Bounds on ground-state correlations in the Hubbard model on the dimerized zigzag ladder at n = 2/3

Spin-½ electrons move on an infinite one-dimensional lattice with sites A and B in each cell. Each cell's bonds, with the far end's cell offset in brackets, are of three types:
  α (strong): A–B, with t = 1
  β (weak): B–A(1), with t = 0.5
  γ (second neighbours): A–A(1), B–B(1), with t = 0.5
Each site has four bonds.

  H = −Σ_bonds t T_ij + Σ_sites U d_i,

with T_ij = Σ_σ (c†_iσ c_jσ + h.c.), n_i = n_i↑ + n_i↓ and d_i = n_i↑ n_i↓. Here U = 1. There are n = 2/3 electrons per site, or 4/3 per cell, and e is the ground-state energy per site. What can be proved about ⟨d(A0)⟩ and ⟨S(A0)·S(B0)⟩, with S_i the spin at i, and about other local means, in any ground state averaged over the translations and point symmetries of H? Sites are named by position, so B1 is site B of cell 1.

Bounds and proved ranges are rounded outwards (lower ends down, upper ends up). Percentages and ratios come from the printed numbers.

Averaging also over spin rotations changes none of the means bounded here. The state's expectation values (moments) have the given density, and obey four more kinds of constraint. Minimizing and maximizing a mean over all symmetric moments that do so is a semidefinite program, whose dual certifies the range.

Positivity: ⟨O†O⟩ ≥ 0 for every O on one bond, and for all linear combinations of the following. Operators are taken from windows: those of radius 0 to 3, counted in bonds, around the sites A0 B0 A1 hold 3, 7, 11 and 15 sites. The largest supplies c_i; b_i. That of radius 0 supplies S_i; {n_i, n_i²}; c_i c_i; c†_i c_j; c_i c_j; ñ_i c_j; S_i c_j; c†_i c_j c_j; S_i S_j. Here a pair i, j is a bond; ñ_i = n_i − 1; b_iσ = (2n_i,−σ − 1)c_iσ. Adjoints and all spin components are included. Positivity is also imposed for all O on the sites A0 B0 A1 B1. These involve 823 moments and give e ≥ −1.0415.

Energy: a ground state lies below every trial state. Uncorrelated sites, filled at random so as to minimize just the on-site terms, have energy 0. A Hartree–Fock state with no appreciable local spins and about equal densities on all sites gives e ≤ −1.0146. Matrix-product states of bond dimension 16, 40 and 100 give e ≤ −1.0188, −1.0251 and −1.0264. So the moments' energy is held below −1.0264.

Stationarity: ⟨[H, O]⟩ = 0 for every number-conserving O. A search among O of low degree gave 25 independent equations with no new moments, raising the bound to −1.0410. Of five simple examples, the two most violated without stationarity follow. We write P_ij = c†_i↑ c†_i↓ c_j↓ c_j↑ + h.c., X_ij = Σ_σ (c†_iσ c_jσ + h.c.) n_i,−σ, Y_ij = Σ_σ (c†_iσ c_jσ + h.c.)(n_i,−σ − n_j,−σ)², S_ij = ½ c†_i σ c_j + h.c. (σ being the Pauli matrices) and R_kij = c†_k↑ c†_k↓ (c_i↓ c_j↑ + c_j↓ c_i↑) + h.c.
O = Σ_σ n_i,−σ c†_iσ c_jσ − h.c., with i = B0, j = A0, gives after merging equivalent terms
  4⟨d(A0)⟩ − ⟨n(A0) n(B0)⟩ + 4⟨S(A0)·S(B0)⟩ + 2⟨P(A0,B0)⟩ + 0.5⟨Y(A0,B0)⟩ + 0.5⟨X(A0,A1)⟩ + 0.5⟨X(A0,B1)⟩ + 0.5⟨X(B0,A1)⟩ − 0.25⟨n(A0) T(B0,A1)⟩ − 0.25⟨n(B0) T(A0,A1)⟩ + ⟨S(A0)·S(B0,A1)⟩ + ⟨S(B0)·S(A0,A1)⟩ + 0.5⟨R(A0,B0,A1)⟩ + 0.5⟨R(B0,A0,A1)⟩ − 0.25⟨n(B0) T(A0,B1)⟩ + ⟨S(B0)·S(A0,B1)⟩ + 0.5⟨R(B0,A0,B1)⟩ = 0.
Without stationarity, the moments found at the lowest and highest ⟨d(A0)⟩ make it −0.44 and 0.38.
O = Σ_σ n_i,−σ c†_iσ c_jσ − h.c., with i = A2, j = B1, gives after merging equivalent terms
  2⟨d(A1)⟩ + 0.5⟨X(A1,B1)⟩ + ⟨X(A2,A1)⟩ − 0.5⟨n(B1) n(A2)⟩ + 2⟨S(B1)·S(A2)⟩ + ⟨P(B1,A2)⟩ + 0.5⟨Y(B1,A2)⟩ + 0.5⟨X(B0,A2)⟩ − 0.5⟨n(B1) T(A1,A2)⟩ − 0.25⟨n(A2) T(A1,B1)⟩ + 2⟨S(B1)·S(A1,A2)⟩ + ⟨S(A2)·S(A1,B1)⟩ + ⟨R(B1,A1,A2)⟩ + 0.5⟨R(A2,A1,B1)⟩ − 0.25⟨n(A2) T(B1,A3)⟩ + ⟨S(A2)·S(B1,A3)⟩ + 0.5⟨R(A2,B1,A3)⟩ = 0.
Without stationarity, the moments found at the lowest and highest ⟨d(A0)⟩ make it −0.33 and 0.25.

Stability: the state is a ground state of H − μN for some chemical potential μ, so ⟨O†[H − μN, O]⟩ ≥ 0. This is imposed for linear combinations of one-site operators from the window of radius 0. Since μ is unknown, they have to conserve N. For Hermitian O it is the sum rule ⟨[O, [H, O]]⟩ ≥ 0:
  O = d(A1) gives ⟨X(A1,B1)⟩ + 0.5⟨X(A1,A2)⟩ + 0.5⟨X(A2,A1)⟩ + 0.5⟨X(B0,A1)⟩ ≥ 0;
  O = n(A1) gives ⟨T(A1,B1)⟩ + ⟨T(A1,A2)⟩ + 0.5⟨T(B0,A1)⟩ ≥ 0.

The table has the proved ranges as constraints are added, and then as some are weakened again.
constraints | ⟨d(A0)⟩ | ⟨S(A0)·S(B0)⟩ | seconds
single bonds and energy | 0.0023 to 0.2713 | −0.480 to 0.119 | 0.1
positivity and energy | 0.0573 to 0.1100 | −0.218 to −0.112 | 7
+ stationarity | 0.0738 to 0.0978 | −0.191 to −0.132 | 7
+ stability | 0.0738 to 0.0978 | −0.191 to −0.132 | 7
all four, with the mean-field ceiling −1.0146 | 0.0700 to 0.1032 | −0.200 to −0.117 | 6
no energy ceiling | 0.0000 to 0.3334 | −0.316 to 0.167 | 6
no energy ceiling and no stability | 0.0000 to 0.3334 | −0.316 to 0.167 | 5
For ⟨d(A0)⟩, stationarity narrows the range by 54%. With no ceiling it is 14 times as wide. For ⟨S(A0)·S(B0)⟩, stationarity narrows the range by 44%. With no ceiling it is 8.2 times as wide.

With all constraints, the proved ranges are these, beside uncertified values.
mean | bonds apart | proved range | best trial state | mean field
⟨d(A0)⟩ | 0 | 0.0738 to 0.0978 | 0.0876 | 0.1111
⟨T(A0,B0)⟩ | 1 | 1.160 to 1.255 | 1.238 | 1.253
⟨T(B0,A1)⟩ | 1 | 0.842 to 0.934 | 0.885 | 0.895
⟨T(A0,A1)⟩ | 1 | 0.531 to 0.620 | 0.547 | 0.551
⟨S(A0)·S(B0)⟩ | 1 | −0.191 to −0.132 | −0.168 | −0.147
⟨S(A0)·S(A1)⟩ | 1 | −0.086 to 0.003 | −0.030 | −0.029
⟨S(B0)·S(A1)⟩ | 1 | −0.137 to −0.056 | −0.088 | −0.075
⟨n(A0) n(B0)⟩ | 1 | 0.234 to 0.320 | 0.276 | 0.248
⟨n(A0) n(A1)⟩ | 1 | 0.329 to 0.474 | 0.408 | 0.406
⟨n(B0) n(A1)⟩ | 1 | 0.289 to 0.419 | 0.359 | 0.344
⟨P(B0,A1)⟩ | 1 | 0.045 to 0.118 | 0.078 | 0.100
⟨P(A0,B0)⟩ | 1 | 0.118 to 0.176 | 0.155 | 0.196
⟨P(A0,A1)⟩ | 1 | −0.009 to 0.072 | 0.028 | 0.038

The sign of the spin correlation is antiferromagnetic for ⟨S(A0)·S(B0)⟩ and ⟨S(B0)·S(A1)⟩, and left open for ⟨S(A0)·S(A1)⟩. The ranges prove, for instance, ⟨T(A0,B0)⟩ > ⟨T(B0,A1)⟩, ⟨T(A0,B0)⟩ > ⟨T(A0,A1)⟩, ⟨T(B0,A1)⟩ > ⟨T(A0,A1)⟩ and ⟨S(A0)·S(A1)⟩ > ⟨S(A0)·S(B0)⟩. They exclude the mean-field value of ⟨d(A0)⟩ and ⟨P(A0,B0)⟩. The energy itself is known to 1.4% of the 1.0264 gained over the uncorrelated sites: −1.0410 ≤ e ≤ −1.0264.